The ground-state spin of Mn₁₂ as a cubane inside an eight-membered ring

Sites 1, 2, 3, 4 are Mn²⁺ (s = 5/2); sites 5…12 are Mn³⁺ (s = 2). H = Σ J Sᵢ·Sⱼ over 26 bonds (model values, cm⁻¹):
J = 10 on 5–6, 5–12, 6–7, 7–8, 8–9, 9–10, 10–11, 11–12
J = 4 on 1–2, 1–3, 1–4, 2–3, 2–4, 3–4
J = −4 on 1–5, 1–6, 1–12, 2–6, 2–7, 2–8, 3–8, 3–9, 3–10, 4–10, 4–11, 4–12
Without diagonalizing, which total spin from 0 to 26 has the least energy E(S)? M is the total Sᶻ.

Bounds are rounded outwards (lower ones down, upper ones up). Differences and the percentage come from the printed bounds.

Lieb–Mattis fails on the loop 1–2–3–1, with its 3 antiferromagnetic bonds. A best collinear state turns 2, 3, 5, 7, 9, 11 down and frustrates 1–4, 1–5, 2–3, 2–6, 2–8, 3–8, 3–10, 4–11, for an energy −710 + 2×170 = −370 and |M| = 0. A matrix-product state certifies E(0) ≤ −469.7. Any sector with a lower bound above that is out.

Split H − 40M into solvable pieces, whose minima add up to a lower bound. S(A) sums the spins on the sites A, and a ⊗ b → c gives the sizes of two spins and of their sum. M′ is a piece's own M:
  −4 S₁·S₅ is least at 5/2 ⊗ 2 → 9/2: 4×(−5) = −20; likewise S₂·S₇, S₃·S₉ and S₄·S₁₁
  −4 S₁·S₆ is least at 5/2 ⊗ 2 → 9/2: 4×(−5) = −20; likewise S₁·S₁₂, S₂·S₆, S₂·S₈, S₃·S₈, S₃·S₁₀, S₄·S₁₀ and S₄·S₁₂
  10 S₅·S₆ − 20M′ is least at 2 ⊗ 2 → 1: 10×(−5) − 20×1 = −70; likewise S₅·S₁₂, S₆·S₇, S₇·S₈, S₈·S₉, S₉·S₁₀, S₁₀·S₁₁ and S₁₁·S₁₂
  2 S(1,2,3,4)² − 40M′ is least at spin 9: 2×90 − 40×9 = −180
The pieces' fields total 40 on 1, 2, 3, 4; 2×20 = 40 on 5…12. Subtract the squares' s(s+1) terms, 70. The sum is −4×20 − 8×20 − 8×70 − 180 − 70 = −1050, so at M = S, E(S) ≥ −1050 + 40S. That reaches −469.7 at S ≈ 14.51, and excludes S ≥ 15.

A moment bound minimizes ⟨H⟩ requiring only ⟨O†O⟩ ≥ 0 for spin polynomials O of a given degree (at degree 3, scalars and vectors on connected sites), and that S² acts as S(S+1) in the moments used. Optimality adds two facts about a sector's lowest state: ⟨[H, Sᵢ·Sⱼ×Sₖ]⟩ = 0, and ⟨[O, [H, O]]⟩ ≥ 0 for O = Σ c Sᵢ·Sⱼ. Certified bounds on E(S) (costs are for S = 0), with a dash where one wasn't run:
S | multiplets | degree 1 (13 moments, <0.1 s) ≥ | degree 2 (330, 0.2 s) ≥ | + optimality (330, 0.5 s) ≥ | + degree 3 (2624, 12 s) ≥ | trial ≤
0 | 641,690 | −581.51 | −477.74 | −476.42 | −471.53 | −469.70
1 | 1,862,805 | −586.35 | −477.21 | −476.00 | −471.54 | −469.54
2 | 2,906,751 | −585.73 | −474.20 | −472.96 | −468.62 | –
3 | 3,685,500 | −581.58 | −469.19 | – | – | –
4 | 4,149,676 | −575.19 | −462.42 | – | – | –
5 | 4,292,771 | −567.21 | −453.88 | – | – | –
6 | 4,147,521 | −557.64 | −443.53 | – | – | –
7 | 3,775,926 | −546.47 | −431.27 | – | – | –
8 | 3,255,666 | −533.70 | −417.13 | – | – | –
9 | 2,666,095 | −519.34 | −401.16 | – | – | –
10 | 2,076,581 | −503.38 | −383.41 | – | – | –
11 | 1,538,976 | −485.83 | −363.90 | – | – | –
12 | 1,084,776 | −466.68 | – | – | – | –
13 | 726,396 | −445.93 | – | – | – | –
14 | 461,236 | −423.59 | – | – | – | –
The spins not listed are already excluded.

Degree 1 removes S = 12, 13 and 14; degree 2 removes S = 3 to 11; optimality removes none; degree 3 removes S = 2. E(0) is enclosed to 1.83 cm⁻¹ (0.39% of 469.7). The bounds don't decide between S = 0 and 1. The trial energy for S = 1 is 0.16 cm⁻¹ above that for 0, and E(1) is enclosed to 2.

Uncertified, symmetrized ⟨Sᵢ·Sⱼ⟩ at S = 0 in the last relaxation (trial state in brackets), for one bond of each symmetry class: −0.23 (−0.33) on 1–2, −8.05 (−7.86) on 1–3, −0.15 (−0.18) on 1–5, 1.13 (1.08) on 1–6, −4.62 (−4.63) on 5–6.